Solvable potentials from below for a quartic single well

(a) A particle on the line has H = −d²/dx² + V with V = x⁴ + x²/4 + 9x (ħ²/2m = 1). E₀ < E₁ < … are its levels. Bound the first levels from below, each by its own solvable potential, and enclose the spacing E₁ − E₀.
(b) As in (a), with V = 4x⁴ + x²/4 + 9x.
(c) As in (a), with V = 9x⁴ + x²/4 + 9x.

Bounds are rounded outwards (lower ones down, upper ones up). Percentages and bounds on E₁ − E₀ come from the rounded numbers as printed.

(a) By the min–max principle, V ≥ V₀ + C everywhere puts each level at least C above the matching level of V₀. The best V₀ can differ for each n.

Level n = 0. The harmonic potential V₀ = 49x²/16 + 245x/32 has levels eₙ = (7/4)(2n + 1) − 1225/256. Since
  V − V₀ + 15/4 = x⁴ − 45x²/16 + 43x/32 + 15/4 = (x² − 13/8)² + (7/16)(x + 43/28)² + 139/1792 ≥ 0
min–max gives E₀ ≥ −777/256 − 15/4 = −1737/256.

Level n = 1. The harmonic potential V₀ = 4x² + 8x has levels eₙ = 2(2n + 1) − 4. Since
  V − V₀ + 5 = x⁴ − 15x²/4 + x + 5 = (x² − 2)² + (1/4)(x + 2)² ≥ 0
min–max gives E₁ ≥ 2 − 5 = −3.

Level n = 2. With the same comparison to V₀ = 4x² + 8x, min–max gives E₂ ≥ 6 − 5 = 1.

Upper bounds. The eigenvalues of H on any two-dimensional subspace, its Ritz values, lie above E₀ and E₁ in turn. Take φ = e^(−3(x + 1)²/2) and the orthogonal χ = (x + 1)φ. Matrix elements are taken as (g, Hh) = ∫(g′h′ + Vgh). Averaging over the normalized φ², x is Gaussian with mean −1 and variance 1/6, so ⟨x⟩ = −1, ⟨x²⟩ = 7/6, ⟨x³⟩ = −3/2, ⟨x⁴⟩ = 25/12, ⟨x⁵⟩ = −37/12 and ⟨x⁶⟩ = 347/72. Then
  (φ, Hφ) = ⟨x⁴ + 37x²/4 + 27x + 9⟩ = 25/12 + 259/24 − 27 + 9 = −41/8
  (φ, Hχ) = ⟨x⁵ + x⁴ + 37x³/4 + 145x²/4 + 33x + 6⟩ = −37/12 + 25/12 − 111/8 + 1015/24 − 33 + 6 = 5/12
  (χ, Hχ) = ⟨x⁶ + 2x⁵ + 41x⁴/4 + 91x³/2 + 265x²/4 + 33x + 4⟩ = 347/72 − 37/6 + 1025/48 − 273/4 + 1855/24 − 33 + 4 = 7/144
  ‖χ‖² = ⟨x² + 2x + 1⟩ = 7/6 − 2 + 1 = 1/6
The Ritz values solve (E + 41/8)(E − 7/24) = 25/24, so E₀ ≤ −29/12 − √((65/24)² + 25/24) < −5.3 and E₁ ≤ −29/12 + √((65/24)² + 25/24) = 5√193/24 − 29/12 < 0.5.

So −6.8 ≤ E₀ ≤ −5.3 and −3.0 ≤ E₁ ≤ 0.5, which gives 2.3 ≤ E₁ − E₀ ≤ 7.3. Numerically (not certified) the levels are −5.35, 0.33 and 5.47, so the lower bounds −6.8, −3.0 and 1.0 miss by 26%, 59% and 79% of the first spacing.

(b) Level n = 0. The harmonic potential V₀ = 25x²/4 + 25x/3 has levels eₙ = (5/2)(2n + 1) − 25/9. Since
  V − V₀ + 23/8 = 4x⁴ − 6x² + 2x/3 + 23/8 = 4(x² − 4/5)² + (2/5)(x + 5/6)² + 67/1800 ≥ 0
min–max gives E₀ ≥ −5/18 − 23/8 = −227/72.

Level n = 1. The harmonic potential V₀ = 9x² + 9x has levels eₙ = 3(2n + 1) − 9/4. Since
  V − V₀ + 29/6 = 4x⁴ − 35x²/4 + 29/6 = 4(x² − 35/32)² + 37/768 ≥ 0
min–max gives E₁ ≥ 27/4 − 29/6 = 23/12.

Level n = 2. With the same comparison to V₀ = 9x² + 9x, min–max gives E₂ ≥ 51/4 − 29/6 = 95/12.

Upper bounds. Take φ = e^(−7(x + 1/2)²/4) and the orthogonal χ = (x + 1/2)φ. Averaging over the normalized φ², x is Gaussian with mean −1/2 and variance 1/7, so ⟨x⟩ = −1/2, ⟨x²⟩ = 11/28, ⟨x³⟩ = −19/56, ⟨x⁴⟩ = 265/784, ⟨x⁵⟩ = −569/1568 and ⟨x⁶⟩ = 9283/21952. Then
  (φ, Hφ) = ⟨4x⁴ + 25x²/2 + 85x/4 + 49/16⟩ = 265/196 + 275/56 − 85/8 + 49/16 = −1019/784
  (φ, Hχ) = ⟨4x⁵ + 2x⁴ + 25x³/2 + 55x²/2 + 163x/16 − 7/32⟩ = −569/392 + 265/392 − 475/112 + 605/56 − 163/32 − 7/32 = 93/196
  (χ, Hχ) = ⟨4x⁶ + 4x⁵ + 27x⁴/2 + 135x³/4 + 327x²/16 + 11x/8 + 1/64⟩ = 9283/5488 − 569/392 + 7155/1568 − 2565/224 + 3597/448 − 11/16 + 1/64 = 3893/5488
  ‖χ‖² = ⟨x² + x + 1/4⟩ = 11/28 − 1/2 + 1/4 = 1/7
The Ritz values solve (E + 1019/784)(E − 3893/784) = 8649/5488, so E₀ ≤ 1437/784 − √((307/98)² + 8649/5488) < −1.5 and E₁ ≤ 1437/784 + √((307/98)² + 8649/5488) < 5.3.

So −3.2 ≤ E₀ ≤ −1.5 and 1.9 ≤ E₁ ≤ 5.3, which gives 3.4 ≤ E₁ − E₀ ≤ 8.5. Numerically (not certified) the levels are −1.63, 5.00 and 11.31, so the lower bounds −3.2, 1.9 and 7.9 miss by 24%, 47% and 51% of the first spacing.

(c) Level n = 0. The harmonic potential V₀ = 9x² + 9x has levels eₙ = 3(2n + 1) − 9/4. Since
  V − V₀ + 13/6 = 9x⁴ − 35x²/4 + 13/6 = 9(x² − 35/72)² + 23/576 ≥ 0
min–max gives E₀ ≥ 3/4 − 13/6 = −17/12.

Level n = 1. With the same comparison to V₀ = 9x² + 9x, min–max gives E₁ ≥ 27/4 − 13/6 = 55/12.

Level n = 2. The harmonic potential V₀ = 225x²/16 + 75x/8 has levels eₙ = (15/4)(2n + 1) − 25/16. Since
  V − V₀ + 6 = 9x⁴ − 221x²/16 − 3x/8 + 6 = 9(x² − 4/5)² + (47/80)(x − 15/47)² + 3387/18800 ≥ 0
min–max gives E₂ ≥ 275/16 − 6 = 179/16.

Upper bounds. Take φ = e^(−2(x + 1/4)²) and the orthogonal χ = (x + 1/4)φ. Averaging over the normalized φ², x is Gaussian with mean −1/4 and variance 1/8, so ⟨x⟩ = −1/4, ⟨x²⟩ = 3/16, ⟨x³⟩ = −7/64, ⟨x⁴⟩ = 25/256, ⟨x⁵⟩ = −81/1024 and ⟨x⁶⟩ = 331/4096. Then
  (φ, Hφ) = ⟨9x⁴ + 65x²/4 + 17x + 1⟩ = 225/256 + 195/64 − 17/4 + 1 = 173/256
  (φ, Hχ) = ⟨9x⁵ + 9x⁴/4 + 65x³/4 + 337x²/16 + 5x/4 − 3/4⟩ = −729/1024 + 225/1024 − 455/256 + 1011/256 − 5/16 − 3/4 = 79/128
  (χ, Hχ) = ⟨9x⁶ + 9x⁵/2 + 269x⁴/16 + 201x³/8 + 161x²/64 − 39x/16 + 9/16⟩ = 2979/4096 − 729/2048 + 6725/4096 − 1407/512 + 483/1024 + 39/64 + 9/16 = 1861/2048
  ‖χ‖² = ⟨x² + x/2 + 1/16⟩ = 3/16 − 1/8 + 1/16 = 1/8
The Ritz values solve (E − 173/256)(E − 1861/256) = 6241/2048, so E₀ ≤ 1017/256 − √((211/64)² + 6241/2048) < 0.3 and E₁ ≤ 1017/256 + √((211/64)² + 6241/2048) < 7.8.

So −1.5 ≤ E₀ ≤ 0.3 and 4.5 ≤ E₁ ≤ 7.8, which gives 4.2 ≤ E₁ − E₀ ≤ 9.3. Numerically (not certified) the levels are 0.08, 7.47 and 15.26, so the lower bounds −1.5, 4.5 and 11.1 miss by 21%, 40% and 56% of the first spacing.